Temple's inequality by Wick ordering in three dimensions

(a) A particle in three dimensions has H = −∇² + V with V = x⁴/10 + 2x²z² + y⁴/2 + y² + yz/10 + z² (ħ²/2m = 1). E₀ is its lowest energy. Enclose E₀ from the mean and variance of H in a Gaussian.
(b) As in (a), with V = x⁴/5 + 2x²z² + y⁴/2 + y² + yz/10 + z².
(c) As in (a), with V = 2x⁴ + 2x²z² + y⁴/2 + y² + yz/10 + z².

Bounds are rounded outwards (lower ones down, upper ones up), and energy variances are rounded up. Gaps and percentages come from the rounded numbers as printed.

(a) The ground state is unchanged by every reversal of coordinates that keeps V; let E₁ be the next such level. With V₀ = 16x²/25 + 36y²/25 + 16z²/25,
  V − V₀ = (1/10)(x² − 16/5)² + (1/2)(y² − 16/25)² + 2x²z² + (1/5)(y + z/4)² + 139z²/400 − 768/625
V₀'s first such excited state is the one that grows as x² times its Gaussian, at 4/5 + 6/5 + 4/5 + 8/5 + 8/5 = 6, so E₁ ≥ 6 − 768/625 > 47/10 = ρ. If E₁ ≥ ρ, then (H − E₀)(H − ρ) ≥ 0, so a state of mean energy η < ρ and variance σ² gives Temple's bounds η − σ²/(ρ − η) ≤ E₀ ≤ η.

If a Gaussian φ² gives x the variance α, the Wick powers :x²: = x² − α, :x³: = x³ − 3αx and :x⁴: = x⁴ − 6αx² + 3α² are orthogonal, with ⟨(:xⁿ:)²⟩ = n!αⁿ. Mixed powers are their products. In them, the constant term of Hφ/φ is η and the rest gives σ².

Take φ = e^(−x²/2 − y² − z²), with variances (1/2, 1/4, 1/4). Then
  Hφ/φ = x⁴/10 + 2x²z² + y⁴/2 − x² − 3y² + yz/10 − 3z² + 5
    = (1/10):x⁴: + 2:x²z²: + (1/2):y⁴: − (1/5):x²: − (9/4):y²: + (1/10):yz: − 2:z²: + 547/160
  σ² = (1/10)²(3/2) + 2²(1/16) + (1/2)²(3/32) + (1/5)²(1/2) + (9/4)²(1/8) + (1/10)²(1/16) + 2²(1/8) ≤ 1.45
with 44% of that from :y²:. So η = 547/160 and E₀ ≥ 547/160 − 1.45/(47/10 − 547/160) = 15003/6560 > 2.287.

Take φ = e^(−x²/2 − 3y²/4 − 3z²/4), with variances (1/2, 1/3, 1/3). Then
  Hφ/φ = x⁴/10 + 2x²z² + y⁴/2 − x² − 5y²/4 + yz/10 − 5z²/4 + 4
    = (1/10):x⁴: + 2:x²z²: + (1/2):y⁴: − (1/30):x²: − (1/4):y²: + (1/10):yz: − (1/4):z²: + 389/120
  σ² = (1/10)²(3/2) + 2²(1/9) + (1/2)²(8/27) + (1/30)²(1/2) + (1/4)²(2/9) + (1/10)²(1/9) + (1/4)²(2/9) ≤ 0.563
with 79% of that from :x²z²:. So η = 389/120 and E₀ ≥ 389/120 − 0.563/(47/10 − 389/120) > 2.855.

So 2.855 ≤ E₀ ≤ 3.242, a gap of 12% of the zero-point energy. Numerically (uncertified) E₀ ≈ 3.1904. On the same scale the lower bounds 2.287 and 2.855 miss it by 28% and 11%, and the upper bounds 3.419 and 3.242 by 7.2% and 1.6%.

(b) With V₀ = 49x²/64 + 25y²/16 + 49z²/64,
  V − V₀ = (1/5)(x² − 245/128)² + (1/2)(y² − 13/16)² + 2x²z² + (1/4)(y + z/5)² + 359z²/1600 − 17413/16384
V₀'s first such excited state is the one that grows as x² times its Gaussian, at 7/8 + 5/4 + 7/8 + 7/4 + 7/4 = 13/2, so E₁ ≥ 13/2 − 17413/16384 > 27/5 = ρ.

Take φ = e^(−x²/2 − y² − z²), with variances (1/2, 1/4, 1/4). Then
  Hφ/φ = x⁴/5 + 2x²z² + y⁴/2 − x² − 3y² + yz/10 − 3z² + 5
    = (1/5):x⁴: + 2:x²z²: + (1/2):y⁴: + (1/10):x²: − (9/4):y²: + (1/10):yz: − 2:z²: + 559/160
  σ² = (1/5)²(3/2) + 2²(1/16) + (1/2)²(3/32) + (1/10)²(1/2) + (9/4)²(1/8) + (1/10)²(1/16) + 2²(1/8) ≤ 1.48
with 43% of that from :y²:. So η = 559/160 and E₀ ≥ 559/160 − 1.48/(27/5 − 559/160) > 2.717.

Take φ = e^(−5x²/8 − 3y²/4 − 5z²/8), with variances (2/5, 1/3, 2/5). Then
  Hφ/φ = x⁴/5 + 2x²z² + y⁴/2 − 25x²/16 − 5y²/4 + yz/10 − 9z²/16 + 4
    = (1/5):x⁴: + 2:x²z²: + (1/2):y⁴: − (113/400):x²: − (1/4):y²: + (1/10):yz: + (19/80):z²: + 829/250
  σ² = (1/5)²(384/625) + 2²(64/625) + (1/2)²(8/27) + (113/400)²(8/25) + (1/4)²(2/9) + (1/10)²(2/15) + (19/80)²(8/25) ≤ 0.568
with 72% of that from :x²z²:. So η = 829/250 and E₀ ≥ 829/250 − 0.568/(27/5 − 829/250) > 3.043.

So 3.043 ≤ E₀ ≤ 3.316, a gap of 8.4% of the zero-point energy. Numerically (uncertified) E₀ ≈ 3.2622. On the same scale the lower bounds 2.717 and 3.043 miss it by 17% and 6.7%, and the upper bounds 3.494 and 3.316 by 7.1% and 1.6%.

(c) With V₀ = 25x²/16 + 361y²/256 + 225z²/256,
  V − V₀ = 2(x² − 25/64)² + (1/2)(y² − 169/256)² + 2x²z² + (1/4)(y + z/5)² + 711z²/6400 − 68561/131072
V₀'s first such excited state is the one that grows as z² times its Gaussian, at 5/4 + 19/16 + 15/16 + 15/8 + 15/8 = 57/8, so E₁ ≥ 57/8 − 68561/131072 > 33/5 = ρ.

Take φ = e^(−x² − y² − z²/2), with variances (1/4, 1/4, 1/2). Then
  Hφ/φ = 2x⁴ + 2x²z² + y⁴/2 − 4x² − 3y² + yz/10 + 5
    = 2:x⁴: + 2:x²z²: + (1/2):y⁴: − (9/4):y²: + (1/10):yz: + (1/2):z²: + 127/32
  σ² = 2²(3/32) + 2²(1/16) + (1/2)²(3/32) + (9/4)²(1/8) + (1/10)²(1/8) + (1/2)²(1/2) ≤ 1.41
with 45% of that from :y²:. So η = 127/32 and E₀ ≥ 127/32 − 1.41/(33/5 − 127/32) > 3.432.

Take φ = e^(−x² − 3y²/4 − 3z²/4), with variances (1/4, 1/3, 1/3). Then
  Hφ/φ = 2x⁴ + 2x²z² + y⁴/2 − 4x² − 5y²/4 + yz/10 − 5z²/4 + 5
    = 2:x⁴: + 2:x²z²: + (1/2):y⁴: − (1/3):x²: − (1/4):y²: + (1/10):yz: − (3/4):z²: + 31/8
  σ² = 2²(3/32) + 2²(1/36) + (1/2)²(8/27) + (1/3)²(1/8) + (1/4)²(2/9) + (1/10)²(1/9) + (3/4)²(2/9) ≤ 0.715
with 52% of that from :x⁴:. So η = 31/8 and E₀ ≥ 31/8 − 0.715/(33/5 − 31/8) = 15751/4360 > 3.612.

So 3.612 ≤ E₀ ≤ 3.875, a gap of 6.9% of the zero-point energy. Numerically (uncertified) E₀ ≈ 3.8118. On the same scale the lower bounds 3.432 and 3.612 miss it by 10% and 5.2%, and the upper bounds 3.969 and 3.875 by 4.1% and 1.7%.